Flux 0 or π in the attractive Hubbard model on the zigzag ladder

Spin-½ electrons move on an infinite one-dimensional lattice. The bonds are of two types:
  α (first neighbours): j–(j+1), with t = 1
  β (second neighbours): j–(j+2), with t = 0.3
Each site has four bonds.

  H = −Σ_bonds t T_ij + Σ_sites U d_i,

with T_ij = Σ_σ (c†_iσ c_jσ + h.c.), n_i = n_i↑ + n_i↓ and d_i = n_i↑ n_i↓. Here U = −1. In a second model t has the opposite sign on j–(j+2), in every cell. Which has the lower ground-state energy per site e, at n = 1/3, 1/2, 1, 4/3 and 3/2 electrons per site?

Bounds are rounded outwards (lower ones down, upper ones up). Gaps come from the printed numbers.

Only the product of signs around a ring matters. The mean diagonal element of the k-th power of the matrix −t_ij sums closed walks of k steps. For k = 2 to 5 it is 2.18, −1.8, 8.2086 and −13.62 in the first model, and 2.18, 1.8, 8.2086 and 13.62 in the second, so rings of three sites tell them apart.

Lower bounds come from Anderson's argument. In a symmetry-averaged state equivalent terms have equal means, so one cell of H − μ Σ n_i has the same mean as any cluster operator h with the same total coefficient for each type of term. That mean is at least the lowest level of h over all particle numbers. In the second model the symmetries may change signs of c, so within a type a hopping on a reversed bond counts with a minus sign. The coefficients are optimized on the sites 0 1 2 3, and then on 0 1 2 3 4 5 6 7, there with T_ij and S_i·S_j allowed on further pairs (S_i the spin at i), in 7 s a point. Upper bounds are from matrix-product states of bond dimension up to 56. The gap between the two is given relative to the energy that the upper bound gains over uncorrelated sites, filled at random so as to minimize just the on-site terms.

For the first model at n = 1, with sites numbered from 1 as listed, the coefficients on four sites, at μ = 0, round to
  h = −0.5(T_12 + T_34)/2 − 0.5 T_23 − 0.3(T_13 + T_24)/2 − 0.12(d_1 + d_4)/2 − 0.88(d_2 + d_3)/2 + 0.1(n_1 + n_4)/2 − 0.1(n_2 + n_3)/2.
With 0, 1, 2, … electrons the lowest levels are about 0.00, −0.75, −1.667, −1.659, −1.682, −1.49, −1.35, −1.13, −1.00. The proved minimum gives e ≥ −1.6821.

For the second, the coefficients on four sites, at μ = −0.98, round to
  h = −0.5(T_12 + T_34)/2 − 0.5 T_23 + 0.3(T_13 + T_24)/2 − 0.12(d_1 + d_4)/2 − 0.88(d_2 + d_3)/2 + 0.01(n_1 + n_4)/2 + 0.97(n_2 + n_3)/2.
The levels are about 0.00, −0.14, −0.36, −0.51, −0.702, −0.684, −0.697, 0.21, 0.96. The proved minimum gives e ≥ −0.7021 − 0.98 = −1.6821.

The table's other lower bounds, including all those on 8 sites, come from separate certificates that are not shown. Unless stated otherwise, what follows uses the better lower bound in each row.
n | model | lower bound, 4 sites | lower bound, 8 sites | upper bound | uncorrelated sites | gap
1/3 | first | −0.9134 | −0.8586 | −0.8345 | −0.1667 | 3.6%
1/3 | second | −0.5621 | −0.5453 | −0.5421 | −0.1667 | 0.85%
1/2 | first | −1.3699 | −1.2064 | −1.1613 | −0.2500 | 4.9%
1/2 | second | −0.8431 | −0.8164 | −0.8106 | −0.2500 | 1.0%
1 | first | −1.6821 | −1.5743 | −1.5403 | −0.5000 | 3.3%
1 | second | −1.6821 | −1.5743 | −1.5403 | −0.5000 | 3.3%
4/3 | first | −1.4565 | −1.4194 | −1.4089 | −0.6667 | 1.4%
4/3 | second | −1.8649 | −1.7611 | −1.7231 | −0.6667 | 3.6%
3/2 | first | −1.3431 | −1.3164 | −1.3106 | −0.7500 | 1.0%
3/2 | second | −1.8699 | −1.7064 | −1.6613 | −0.7500 | 4.9%

The second energy minus the first lies, at
  n = 1/3: between −0.5453 + 0.8345 = 0.2892 and −0.5421 + 0.8586 = 0.3165, so the first model is lower.
  n = 1/2: between −0.8164 + 1.1613 = 0.3449 and −0.8106 + 1.2064 = 0.3958, so the first model is lower.
  n = 1: between −1.5743 + 1.5403 = −0.034 and −1.5403 + 1.5743 = 0.034, so these bounds do not decide. The energies are in fact equal: up to signs of c the second model reverses every t, and so does particle–hole conjugation.
  n = 4/3: between −1.7611 + 1.4089 = −0.3522 and −1.7231 + 1.4194 = −0.3037, so the second model is lower.
  n = 3/2: between −1.7064 + 1.3106 = −0.3958 and −1.6613 + 1.3164 = −0.3449, so the second model is lower.
The 4-site bounds already decide n = 1/3, 1/2, 4/3 and 3/2. By continuity the two energies cross between n = 1/2 and 4/3.